Sums of squares for a spin-½ chain with XXZ and ZX terms

Each site n ∈ ℤ has a spin ½, with Pauli matrices Xₙ, Yₙ, Zₙ, and

H = Σₙ [−XₙXₙ₊₁Zₙ₊₂ + 2 ZₙXₙ₊₁].

Bound the ground-state energy per site, e, by writing H as a constant plus squares.

Bounds are rounded outwards (lower ones down, upper ones up), but values after ≈ are rounded to the nearest. Gaps come from the printed numbers, unless stated otherwise.

Term by term, e ≥ −3. Anticommuting terms do better, with a term shared among its translates where that helps: (Z₁X₂ + Z₂X₃)² = 2 and (−(1/3)X₁X₂Z₃ − (1/3)X₂X₃Z₄ − (1/3)X₃X₄Z₅)² = 1/3, so e ≥ −√2 − √(1/3) ≥ −1.992.

A square A†A has a nonnegative mean, and a Pauli string's lies in [−1, 1]. Write ≃ for equality once summed over translates.
A = 1 + 2Z₁X₂ − Z₃X₄ − iY₁Z₃ has A†A = 7 + 4Z₁X₂ − 2Z₃X₄ − 4X₁X₂Z₃ − 4Z₁X₂Z₃X₄ ≃ 7 + 2Z₁X₂ − 4X₁X₂Z₃ − 4Z₁X₂Z₃X₄.
B = 5 − 2Z₂X₃ − 4X₁X₂Z₃ − 3X₂X₃Z₄ − 4X₃X₄Z₅ has B†B = 70 − 20Z₂X₃ − 40X₁X₂Z₃ + 16X₁Y₂Y₃ − 30X₂X₃Z₄ − 40X₃X₄Z₅ + 16Z₂X₄Z₅ ≃ 70 − 20Z₁X₂ − 110X₁X₂Z₃ + 16X₁Y₂Y₃ + 16Z₁X₃Z₄.
C = 6 + 2Z₁X₂ + 4Z₂X₃ + 2Z₃X₄ − X₂X₃Z₄ has C†C = 61 + 24Z₁X₂ + 48Z₂X₃ + 24Z₃X₄ − 12X₂X₃Z₄ − 4X₂Y₃Y₄ − 4Z₁X₃Z₄ + 8Z₁X₂Z₃X₄ ≃ 61 + 96Z₁X₂ − 12X₁X₂Z₃ − 4X₁Y₂Y₃ − 4Z₁X₃Z₄ + 8Z₁X₂Z₃X₄.
The summand of H is then ≃ (4/95) A†A + (1/190) B†B + (2/95) C†C − 37/19, so e ≥ −37/19 ≈ −1.9474.

Matrix-product states of bond dimension χ give e ≤ −1.596 (χ = 2), −1.670 (χ = 4), −1.682 (χ = 8), −1.685 (χ = 16) and −1.688 (χ = 32). From its unrounded means, the best has ⟨A†A⟩ = 2.01, ⟨B†B⟩ = 19.3 and ⟨C†C⟩ = 3.4. With their weights these contribute 0.085 + 0.102 + 0.072 = 0.259, which up to rounding is its excess over −37/19. The best product state found has −1.364, which puts the correlation energy at about 0.324. Gaps to −1.688 below are fractions of that.

A semidefinite program finds the best squares built from all strings, of limited length, in a window of sites, with leftover terms of H bounded by their size:

most factors | most sites spanned | window | strings | e ≥ | gap | time
1 | 1 | 4 | 13 | −3 | 405% | 0.01 s
1 | 1 | 12 | 37 | −3 | 405% | 0.02 s
2 | 2 | 4 | 40 | −2.032 | 106% | 0.02 s
2 | 2 | 10 | 112 | −1.976 | 89% | 0.3 s
2 | 3 | 6 | 100 | −1.867 | 55% | 0.2 s
3 | 3 | 4 | 112 | −2.00001 | 96% | 0.1 s
3 | 3 | 6 | 208 | −1.784 | 30% | 2 s
2 | 3 | 10 | 184 | −1.858 | 52% | 2 s

So −1.784 ≤ e ≤ −1.688. The lower bound comes from the row (3, 3, 6), by a separate certificate that is not printed. The row (2, 3, 6) falls from −1.867 to −1.880 when the squares may not use XₙZₙ₊₁ anywhere, −1.879 without Xₙ, −1.879 without YₙZₙ₊₁, −1.878 without Zₙ, −1.874 without XₙYₙ₊₁ and −1.872 without ZₙYₙ₊₁. Dropping ZₙXₙ₊₁ or the identity alone widens its unrounded gap by under 1%. Other strings, which it uses no more than these, were not tested.

uncertified mean | best row's optimum | trial state
XₙXₙ₊₁Zₙ₊₂ | 0.521 | 0.455
ZₙXₙ₊₁ | −0.631 | −0.617
XₙYₙ₊₁Yₙ₊₂ | −0.494 | −0.406
ZₙXₙ₊₂Zₙ₊₃ | −0.515 | −0.406
ZₙXₙ₊₁Zₙ₊₂Xₙ₊₃ | 0.522 | 0.484